Weighted clusters for the spin-1/2 ring-exchange model on the J₁–J₂ diamond lattice, J = (1, 0.2), K = 0.1

Spins 1/2 sit on the infinite J₁–J₂ diamond lattice. Its 3D cell has two sites (A1, A2), and A2(1,0,0) is A2 shifted by (1,0,0) cells. Each cell's 16 bonds form two symmetry classes:
class 1, J₁ = 1: A1–A2, A1–A2(1,0,0), A1–A2(0,1,0), A1–A2(0,0,−1) (first neighbours, making a connected net)
class 2, J₂ = 0.2: A1–A1(1,0,0), A1–A1(0,1,0), A1–A1(0,0,1), A1–A1(1,−1,0), A1–A1(1,0,1), A1–A1(0,1,1), A2–A2(1,0,0), A2–A2(0,1,0), A2–A2(0,0,1), A2–A2(1,−1,0), A2–A2(1,0,1), A2–A2(0,1,1) (second neighbours, making separate nets)
H = Σ J Sᵢ·Sⱼ + K Σ R counts each bond once, with K = 0.1 and ħ = 1. Each cell has a term R on the rings A1–A1(1,−1,0)–A1(1,0,0)–A1(1,0,1), A1–A1(1,−1,0)–A1(1,0,1)–A1(1,0,0), A1–A1(1,0,0)–A1(1,−1,0)–A1(1,0,1), A2–A2(0,0,1)–A2(0,1,1)–A2(1,0,1), A2–A2(0,0,1)–A2(1,0,1)–A2(0,1,1) and A2–A2(0,1,1)–A2(0,0,1)–A2(1,0,1). It is the cyclic permutation of the four spins plus its inverse. Bound the ground-state energy per site, e.

Bounds are rounded outwards (lower ones down, upper ones up). Unless stated otherwise, gaps and percentages come from the printed numbers.

Let c₁, c₂ be the means of ⟨S·S⟩ over each class and r that of ⟨R⟩ over the rings. Then e = 2c₁ + 1.2 c₂ + 0.3 r. One bond has S·S = −3/4, 1/4 at total spin 0, 1, with levels −0.75, 0.25 in class 1; −0.15, 0.05 in class 2. R lies between −2 and 2. Term by term, e ≥ −2 × 0.75 − 6 × 0.15 − 3 × 0.2 = −3.0000.

Any state bounds e from above. These repeat a unit along the given cell vectors, perhaps with commuting or disjoint gates on top, so that interval arithmetic can evaluate them on the infinite lattice.
optimized unit | repeated by | e ≤
ten unentangled spins | (1,0,0) (1,−2,1) (0,1,2) | −0.2517
one 16-site cluster | (2,0,0) (1,0,2) (1,−2,0) | −0.3569
one 16-site cluster joined by four 4-site gates | (2,0,0) (1,0,2) (1,−2,0) | −0.3949

For Anderson's cluster bound, spread one cell's total couplings, 4 for c₁, 2.4 for c₂ and 0.6 for r, over the matching terms in a cluster, to make an operator W. Averaged over its symmetry copies, ⟨W⟩ = 2e in the ground state, so e ≥ λ/2 for its lowest eigenvalue λ. The weights can be tuned, and other terms added with weights that cancel over equivalent places, since neither changes that average. These are six of 49 clusters tried with tuned weights, each the best trade-off of bound and simplicity in its size range, except III, picked as a weaker contrast:
I, a class-2 tetrahedron with three of its 37 neighbours: A1, A1(1,0,0), A1(1,−1,0), A1(1,0,1), A2(1,0,0), A2(0,1,0), A2(0,0,−1)
II, a class-1 bond with six of its 24 neighbours: A1, A2, A1(−1,0,0), A1(0,−1,0), A1(0,0,1), A2(1,0,0), A2(0,1,0), A2(0,0,−1)
III, a triangle with six of its 30 neighbours: A1, A2, A1(0,0,1), A1(−1,0,0), A1(0,−1,0), A2(0,0,1), A2(0,0,−1), A2(1,−1,0), A2(−1,1,0)
IV, a triangle with eight of its 30 neighbours: A1, A2, A1(0,0,1), A1(−1,0,0), A1(0,−1,0), A2(0,0,1), A2(0,0,−1), A2(1,0,0), A2(0,1,0), A2(1,0,1), A2(0,1,1)
V, a triangle with ten of its 30 neighbours: A1, A2, A1(0,0,1), A1(−1,0,0), A1(0,−1,0), A2(0,0,1), A2(0,0,−1), A2(1,−1,0), A2(−1,1,0), A2(1,0,0), A2(0,1,0), A2(1,0,1), A2(0,1,1)
VI, a triangle with twelve of its 30 neighbours and one further site: A1, A2, A1(0,0,1), A1(1,0,1), A1(0,1,1), A2(1,1,1), A1(−1,0,0), A1(0,−1,0), A2(0,0,1), A2(0,0,−1), A2(1,0,0), A2(0,1,0), A2(1,0,1), A2(0,1,1), A2(1,−1,0), A2(−1,1,0)

The table has certified lower bounds on e, with the number of free weights in brackets. The gap is from a row's best bound to the best trial state's energy, relative to 0.4699, that state's depth below the infinite-temperature energy 0.075.
cluster | sites | bonds by class | equal weights | tuned weights | added pair terms | added four-site terms | gap | seconds
I | 7 | 6+9 | −0.8195 | −0.7422 (8) | −0.7422 (9) | −0.6741 (40) | 59% | 0.1
II | 8 | 7+12 | −0.7618 | −0.7046 (2) | none free | −0.6575 (4) | 56% | 0.2
III | 9 | 8+10 | −0.9098 | −0.7194 (3) | none free | −0.7194 (5) | 69% | 0.2
IV | 11 | 10+20 | −0.7047 | −0.6423 (11) | −0.6423 (14) | −0.5858 (112) | 41% | 7
V | 13 | 12+26 | −0.8106 | −0.6202 (14) | −0.6186 (22) | not run | 48% | 3
VI | 16 | 18+35 | −0.7692 | −0.6145 (19) | −0.6080 (37) | not run | 45% | 38
On IV, tuned weights close 20% of the gap from −0.7047, added pair terms none and added four-site terms 18%. The 8 sites of II beat the 9 of III by 0.0619.

Number the sites of V from 1 to 13. Each row's terms share its weight evenly.
for | terms | equal weight | mean in a ground state of that W | tuned weight
c₁ | 1–2, 2–3 | 2/3 | 0.022 | 1.405
c₁ | 1–7, 3–6 | 2/3 | −0.064 | 0.348
c₁ | 1–10, 1–11, 3–12, 3–13 | 4/3 | −0.419 | 0.69
c₁ | 2–4, 2–5 | 2/3 | −0.147 | 1.227
c₁ | 4–9, 5–8 | 2/3 | −0.678 | 0.33
c₂ | 1–3 | 6/65 | −0.171 | −0.043
c₂ | 1–4, 1–5, 3–4, 3–5 | 24/65 | −0.083 | −0.126
c₂ | 2–6, 2–7 | 12/65 | −0.263 | 0.632
c₂ | 2–8, 2–9 | 12/65 | 0.116 | 0.523
c₂ | 2–10, 2–11, 2–12, 2–13 | 24/65 | −0.113 | 1.256
c₂ | 4–5 | 6/65 | −0.013 | 0.011
c₂ | 6–12, 6–13, 7–10, 7–11 | 24/65 | −0.124 | 0.083
c₂ | 8–10, 8–12, 9–11, 9–13 | 24/65 | −0.107 | 0.017
c₂ | 10–11, 12–13 | 12/65 | 0.236 | 0.043
c₂ | 10–12, 11–13 | 12/65 | −0.216 | 0.004
r | 4–1–5–3, 4–5–1–3, 4–5–3–1 | 0.2 | −0.301 | 0.287
r | 2–6–12–13, 2–6–13–12, 2–13–6–12, 7–2–10–11, 7–2–11–10, 7–11–2–10 | 0.4 | −0.565 | 0.313
Equal weights let c₁ be −0.678 on 4–9 but 0.022 on the equivalent 1–2. Tuning gives these two terms the weights 0.17 and 0.70, and both means become −0.190 in a mixture of the tuned W's lowest states. For total Sᶻ = 1/2, 3/2, 5/2, 7/2, 9/2, W's lowest levels are −1.2409, −1.2403, −1.2401, −1.2400, −1.2364, and no other sector goes below the least of them. With these rounded weights, interval Cholesky factorization proves W ≥ −1.2409, so e ≥ −0.6205. The table's −0.6202 comes from a separate certificate, with the weights tuned to seven decimals.

That optimum still tells apart operators that the lattice makes equivalent. Added terms equalize the sets (a) and (b) in turn, each the best of up to four tried, using five of the eight further free weights.
set | added terms | mean just before its turn | weight
(a) | S·S on 1–6, 3–7 | 0.040 | 0.0107
(a) | S·S on 4–8, 5–9 | 0.109 | 0.0339
(a) | S·S on 4–10, 4–12, 5–11, 5–13 | 0.016 | −0.0446
(b) | S·S on 1–8, 1–9, 3–8, 3–9 | 0.074 | 0.048
(b) | S·S on 1–12, 1–13, 3–10, 3–11 | 0.075 | 0.0108
(b) | S·S on 4–6, 4–7, 5–6, 5–7 | 0.054 | −0.0307
(b) | S·S on 4–11, 4–13, 5–10, 5–12 | 0.062 | −0.0281
The 17 earlier weights are now 1.3814, 0.3657, 0.7219, 1.203, 0.328, −0.0594, −0.1765, 0.6327, 0.5424, 1.252, −0.0063, 0.134, 0.0128, 0.0662, 0.0021, 0.2947, 0.3053. With this rounding, W ≥ −1.2387, so e ≥ −0.6194, a gain of 0.0011. With unrounded weights, the two steps bring 69% and 31% of the gain. The table's −0.6186 comes from a separate certificate, with all 22 free weights tuned to seven decimals.

The best lower bound is the table's entry for IV with added four-site terms, whose certificate isn't printed. So −0.5858 ≤ e ≤ −0.3949, which is 0.1432 to 0.3341 below the unentangled state's −0.2517.
uncertified mean | optimum of cluster IV | best trial state | difference × coefficient in e
c₁ | −0.1888 | −0.1944 | −0.0112
c₂ | −0.0688 | −0.0120 | 0.0682
r | −0.4188 | 0.0275 | 0.1339
The last column adds up to 0.1909, which is cluster IV's gap.

Retuning cluster V, without added terms, at other values of K gives these bounds, beside its uncertified means:
K | e ≥ | c₁ | c₂ | r
−0.5 | −3.3243 | −0.32 | 0.25 | 1.99
−0.3 | −2.1323 | −0.32 | 0.25 | 1.98
−0.1 | −0.9646 | −0.34 | 0.23 | 1.87
0.3 | −0.9718 | −0.16 | −0.08 | −0.62
0.5 | −1.3479 | −0.15 | −0.08 | −0.64
0.9 | −2.1216 | −0.13 | −0.08 | −0.65
Used as a trial state at another K, the original ground state has energy e + (3r)(K − 0.1), which can't be below that row's bound. Since e ≤ −0.3949, K = 0.9 gives r ≥ (−2.1216 + 0.3949)/2.4 ≥ −0.720 and K = −0.1 gives r ≤ (−0.9646 + 0.3949)/(−0.6) ≤ 0.950.